A particle in a convex heptagon

The vertices are A(1, 0), B(5, 1), C(9, 4), D(8, 8), E(3, 6), F(1, 5) and G(0, 2). Bound the lowest eigenvalue λ of the continuum −∇² with hard walls.

Bounds are rounded outwards (lower ones down, upper ones up), and mean energies are rounded up. Gaps and errors come from the printed bounds.

Each side has a linear function d that vanishes on it, and a point's distance from it is d/|∇d|.

side | function | length | value at (5, 4) | length/distance
AB | d₁ = 4y + 1 − x | √17 | 12 | 17/12
BC | d₂ = 4y + 11 − 3x | 5 | 12 | 25/12
CD | d₃ = 40 − 4x − y | √17 | 16 | 17/16
DE | d₄ = 2x + 24 − 5y | √29 | 14 | 29/14
EF | d₅ = x + 9 − 2y | √5 | 6 | 5/6
FG | d₆ = 3x + 2 − y | √10 | 13 | 10/13
GA | d₇ = 2x + y − 2 | √5 | 12 | 5/12

The area is S = 42.5, the perimeter P = 26.266, and the last column adds up to Q = 8.6532. As d₁ + d₂ + 4d₅ = 48, the inradius is R ≤ 48/(√17 + 5 + 4√5) ≤ 2.657. With j = 2.4048255… the first zero of J₀, the classical inequalities for convex regions give:

name | inequality | bound
Hersch | λ ≥ (π/2R)² | 0.3495
Makai | λ ≥ (πP/4S)² | 0.2356
Faber–Krahn | λ ≥ πj²/S | 0.4274
Pólya–Szegő | λ ≤ j²Q/2S | 0.5888
Pólya | λ ≤ (πP/2S)² | 0.9425

Next, |∇ψ|² = (1/10)(∂xψ − 3∂yψ)² + (1/10)(3∂xψ + ∂yψ)². The longest chords in these directions are (29/17)×(1, −3) (between B and (56/17, 104/17)) and (38/13)×(3, 1) (between G and (114/13, 64/13)). On a chord t×v, the squared derivative along v costs at least π²/t², so λ ≥ π²(289/8410 + 169/14440) ≥ 0.4546.

Barta's bound is the infimum of −∇²φ/φ for a positive φ. With φ = d₁^0.6 d₂^0.4 d₃^0.9 d₄^0.8 d₅^0.2 d₆^0.3 d₇^0.8 that ratio is

4.08/d₁² + 6/d₂² + 1.53/d₃² + 4.64/d₄² + 0.8/d₅² + 2.1/d₆² + 0.8/d₇² − 9.12/(d₁d₂) + 21.12/(d₁d₄) + 2.16/(d₁d₅) + 2.52/(d₁d₆) − 1.92/(d₁d₇) − 5.76/(d₂d₃) + 16.64/(d₂d₄) + 1.76/(d₂d₅) + 3.12/(d₂d₆) + 1.28/(d₂d₇) + 4.32/(d₃d₄) + 0.72/(d₃d₅) + 5.94/(d₃d₆) + 12.96/(d₃d₇) − 3.84/(d₄d₅) − 5.28/(d₄d₆) + 1.28/(d₄d₇) − 0.6/(d₅d₆) − 2.4/(d₆d₇).

Exact Bernstein coefficients on 31 triangles show it to be at least 0.382. At (4, 3.7), where d = (11.8, 13.8, 20.3, 13.5, 5.6, 10.3, 9.7), it is 0.3830. This bound is below Faber–Krahn's.

Crouzeix–Raviart elements prove λ₂ ≥ 0.932, so Temple's bound is mean − variance/(0.932 − mean). The trial states are d₁d₂d₃d₄d₅d₆d₇ times a polynomial. The mean energy and variance below belong to the polynomial that is best for Temple, and Rayleigh's upper bound has its own.

degree | terms | mean | variance | Temple | Rayleigh | gap/Rayleigh | time
0 | 1 | 0.6287 | 0.311 | no bound | 0.6287 | – | 9 ms
1 | 3 | 0.6072 | 0.312 | no bound | 0.5969 | – | 10 ms
2 | 6 | 0.5851 | 0.279 | no bound | 0.5577 | – | 10 ms
4 | 15 | 0.5857 | 0.240 | no bound | 0.5387 | – | 20 ms
6 | 28 | 0.5837 | 0.209 | no bound | 0.5319 | – | 40 ms
8 | 45 | 0.5887 | 0.1805 | 0.0629 | 0.5290 | 88% | 60 ms

Lehmann–Goerisch with 916 quintic finite-element functions gives 0.5260631 ≤ λ ≤ 0.5260639. Measured from the latter, Temple's error at degree 8 is about 160 times Rayleigh's. At E, with 175.2°, ψ grows as r^1.03, but these polynomials as r².